Relaxation of a shock in a biased exclusion process with up to 4 particles a site

A particle hops from a site with a to a neighbour with b at rate u(a)v(b) times 2/3 to the right and 1/3 to the left, where u(1…4) = 2, 2, 2, 3 and v(0…3) = 3, 2, 2, 2. Detailed balance makes minus the generator similar to a symmetric H = Σhᵢ on the infinite chain. Bound Δ, the infimum of its positive spectrum over finite changes to the empty chain, the full chain and the kink that is empty on the left and full on the right.

All bounds are rounded outwards (lower ones down, upper ones up). The percentage width comes from the printed bounds, as does the percentage after “more than”, which is rounded up.

By occupations, minus the generator has these nonzero blocks on one bond:
01 10 (and 1 more with this spectrum): [[2,−2], [−4,4]], eigenvalues 0, 6
02 11 20 (and 1 more with this spectrum): [[6,−6,0], [−8,12,−4], [0,−12,12]]/3, characteristic polynomial x(3x² − 30x + 64), eigenvalues 0, (15 − √33)/3, (15 + √33)/3
03 12 21 30 (and 1 more with this spectrum): [[6,−6,0,0], [−8,12,−4,0], [0,−8,12,−4], [0,0,−12,12]]/3, characteristic polynomial x(9x³ − 126x² + 520x − 576), eigenvalues 0, 1.77, 4.98, 7.24
04 13 22 31 40: [[9,−9,0,0,0], [−8,12,−4,0,0], [0,−8,12,−4,0], [0,0,−8,12,−4], [0,0,0,−18,18]]/3, characteristic polynomial x(9x⁴ − 189x³ + 1358x² − 3776x + 3104), eigenvalues 0, 1.40, 4.21, 6.98, 8.42
The largest eigenvalue of any block is at most 17/2. The slowest blocks on two bonds are
001 010 100 (and 1 more with this spectrum): [[2,−2,0], [−4,6,−2], [0,−4,4]], characteristic polynomial x(x² − 12x + 28), eigenvalues 0, 6 − 2√2, 6 + 2√2
002 011 020 101 110 200 (and 1 more with this spectrum): [[6,−6,0,0,0,0], [−8,18,−4,−6,0,0], [0,−12,18,0,−6,0], [0,−12,0,18,−6,0], [0,0,−8,−12,24,−4], [0,0,0,0,−12,12]]/3, characteristic polynomial x(x − 2)(x − 6)(x − 8)(3x² − 48x + 140), eigenvalues 0, 2, (24 − 2√39)/3, 6, 8, …
3 particles (and 1 more with this spectrum): eigenvalues 0, 1.33, 2.64, 4.06, 4.52, …
4 particles (and 1 more with this spectrum): eigenvalues 0, 1.09, 2.19, 3.27, 4.10, …
5 particles (and 1 more with this spectrum): eigenvalues 0, 1.13, 2.24, 3.11, 3.98, …
6 particles: eigenvalues 0, 1.18, 2.55, 2.82, 3.75, …

Upper bounds. A lone particle or hole has the band w(1 − (2√2/3)cos k), with w = 6, so Δ ≤ 0.3432. A kink's sector has exactly one zero mode, so by min–max the second level of any truncation is at least Δ. The configurations …0044…, …001344…, …0010344…, …002244…, …0014344… give [[9,−9,0,0,0], [−8,24,−6,−4,−6], [0,−12,30,0,0], [0,−8,0,24,0], [0,−12,0,0,30]]/3, whose lowest level is about 1.20 and whose second is at most 5.70. A droplet, a few particles in the empty chain or holes in the full one, has no zero mode, so its first level counts. It is taken up to translation, at k = 0. Keeping more and more configurations, and leaving out sectors that repeat a last bound:
sector of | configurations kept | Δ ≤ | seconds, including any abandoned larger truncations
…0044… | 5, 23, 226 | 5.70, 2.94, 1.44 | 0.6
…00144… | 7, 29, 272 | 5.48, 2.97, 1.48 | 0.8
…00244… | 8, 32, 290 | 5.05, 2.88, 1.51 | 0.7
…00200… | 3, 5, 9, 15, 31 | 1.80, 1.07, 0.771, 0.694, 0.670 | 0.03
…00300… | 6, 15, 45, 120, 496 | 2.50, 1.58, 1.12, 0.991, 0.957 | 0.6
…00400… | 7, 22, 95, 372 | 3.78, 2.39, 1.57, 1.30 | 0.8
…004100… | 12, 45, 238 | 4.39, 2.64, 1.80 | 1
…440344… | 12, 45, 238 | 4.28, 2.64, 1.80 | 0.6

Lower bounds. Let εₘ be the least nonzero level of m consecutive terms with open ends. Terms more than 1 apart commute, so their products are ≥ 0, and ‖h‖ ≤ 17/2. Squaring the block and adding its translates, as Knabe did, then gives Δ ≥ (mεₘ − 17/2)/(m − 1), which no length below makes positive. More flexibly, a semidefinite program makes Σᵢⱼhᵢhⱼ/(m − |i − j|) − γΣhᵢ/m + Y⊗1 − 1⊗Y ≥ 0 on the block, where Y acts on the excited states of m − 1 terms, within each class of strings that they connect. Over all translates Y cancels and only distant products are missing, so H² ≥ γH and Δ ≥ γ.
m | largest matrix | εₘ ≥ | particles in it | unknowns in Y | γ | seconds
2 | 19 | 1.086 | 4 | 30 | 0.284 | 0.08
3 | 85 | 0.8332 | 8 | 813 | 0.328 | 1
4 | 381 | 0.7074 | 8 | – | not run | 0.4

What mattered at m = 3. Each version of that inequality is limited by a worst block state (uncertified), whose products at distance 0, 1, … add up to about the best γ, in units of its energy. With Y = 0 it has 27, 46, 27% of its energy on successive terms (averaged over degenerate states), whereas Y forces equal shares.
version | % of its energy in the leading parts of h, by particles n on the bond | products by distance | γ
Y = 0 | n = 1: 17, n = 7: 17, n = 2: 17, n = 6: 17, the rest: 32 | 3.862, −4.144, 0.002 | none
no products beyond distance 1 | n = 1: 29, n = 7: 29, n = 4: 14, n = 2: 7, the rest: 21 | 4.564, −4.249 | 0.315
full | n = 1: 33, n = 7: 33, n = 4: 10, n = 2: 7, the rest: 17 | 4.852, −4.528, 0.005 | 0.328

So 0.328 ≤ Δ ≤ 0.3432, a width of 4.4% of the upper bound. No kink or droplet has a positive level more than 4.5% below the lower of the lone particle's and hole's bands.